The best order of 6 unequal screened charges in a linear harmonic trap

6 classical particles move on the x axis: 5 of kind A (charge q = 1, trap energy 0.5x²) and 1 of kind B (charge q = 2, trap energy 2x²). A pair at distance r adds qq′ exp(−r)/r. Find the order in the ground state, and enclose its energy E₀.

Bounds, including the cost of other orders, are rounded outwards (lower ones down, upper ones up), and the closest rival's energy down and its slack up. Percentages come from the printed bounds.

Clusters first. Write each trap energy as kx²/2. The k total 9, so Lagrange's identity bounds the trap energy below by Σ_pairs kk′r²/18, and each pair can be minimized alone.
pair | number | energy | best r | minimum
AA | 10 | (1/18)r² + exp(−r)/r | 1.658 | 0.2676
AB | 5 | (2/9)r² + 2 exp(−r)/r | 1.389 | 0.7877
So E₀ ≥ 6.61. The sum of a triple's three such pair energies has the minimum (certified as below) AAA 1.011 (×10), ABA 1.991 (×10). Each pair lies in 4 triples, and dividing the total by 4 gives E₀ ≥ 7.50. The 15 clusters of 4, divided by 6, give 8.79. The 6 clusters of 5, divided by 4, give 9.59.

In a fixed order each pair energy is convex in x′ − x, so it lies above its tangent at trial positions, a constant force qq′ e⁻ʳ(1 + r)/r². The particles then decouple. With G the net force on one from the others, minimizing kx²/2 − Gx gives E ≥ E_trial − Σ (kx − G)²/(2k) for that whole order. Take AAABAA at −1.97, −1.22, −0.57, 0.21, 1.07, 1.84. For each later particle, a row gives the distance, the pair energy and the force on that particle.
A₁ | 0.75, 0.62982, 1.47 | 1.4, 0.17614, 0.302 | 2.18, 0.10371, 0.151 | 3.04, 0.01574, 0.021 | 3.81, 0.00581, 0.007
A₂ | 0.65, 0.80315, 2.039 | 1.43, 0.3347, 0.569 | 2.29, 0.04422, 0.064 | 3.06, 0.01532, 0.02
A₃ | 0.78, 1.1754, 2.682 | 1.64, 0.11828, 0.19 | 2.41, 0.03727, 0.053
B₄ | 0.86, 0.9841, 2.128 | 1.63, 0.2404, 0.388
A₅ | 0.77, 0.60132, 1.382
particle | G | kx | slack
A₁ | −1.951 | −1.97 | 0.00018
A₂ | −1.222 | −1.22 | 2.0×10⁻⁶
A₃ | −0.584 | −0.57 | 9.8×10⁻⁵
B₄ | 0.886 | 0.84 | 0.00026
A₅ | 1.021 | 1.07 | 0.0012
A₆ | 1.85 | 1.84 | 5.0×10⁻⁵
The rows' pair energies sum to 0.93122 + 1.19739 + 1.33095 + 1.2245 + 0.60132, and the trap adds 5.20055. The minimum for AAABAA is therefore in [10.4841, 10.4860].

trial for AAABAA | lower | upper | gap/E₀
equal spacing 0.8 from −2.1, matched to the equilibrium | 9.5 | 10.7 | 11%
equilibrium rounded to 0.1 | 9.78 | 10.53 | 7.2%
equilibrium rounded to 0.01 | 10.4841 | 10.4860 | 0.018%
equilibrium rounded to 0.001 | 10.4857612 | 10.4857705 | 8.9×10⁻⁵%
Measured from the final upper bound, the cluster bounds leave 37%, 28%, 16% and 8.5%.

The closest rival, AAAABA, taken at −2.06, −1.33, −0.7, −0.11, 0.64, 1.65, has the unbalanced forces −0.019, 0.031, −0.058, 0.1, −0.092, 0.028, so it can't go below its energy less its slack, 11.111 − 0.009 = 11.102. Certifying all 3 orders (up to reflection) at their equilibria, in interval arithmetic, took under 0.01 s.
rank | order | spacings | E, at least
1 | AAABAA | 0.75, 0.65, 0.78, 0.85, 0.77 | 10.4857691
2 | AAAABA | 0.73, 0.63, 0.59, 0.74, 1.02 | 11.111
3 | AAAAAB | 0.72, 0.62, 0.58, 0.57, 0.73 | 12.45
The first equilibrium's energy is at most 10.4857692. So 10.4857691 ≤ E₀ ≤ 10.4857692, and the ground state is AAABAA. Any inequivalent order costs at least 0.62 more, about 5.9% of E₀.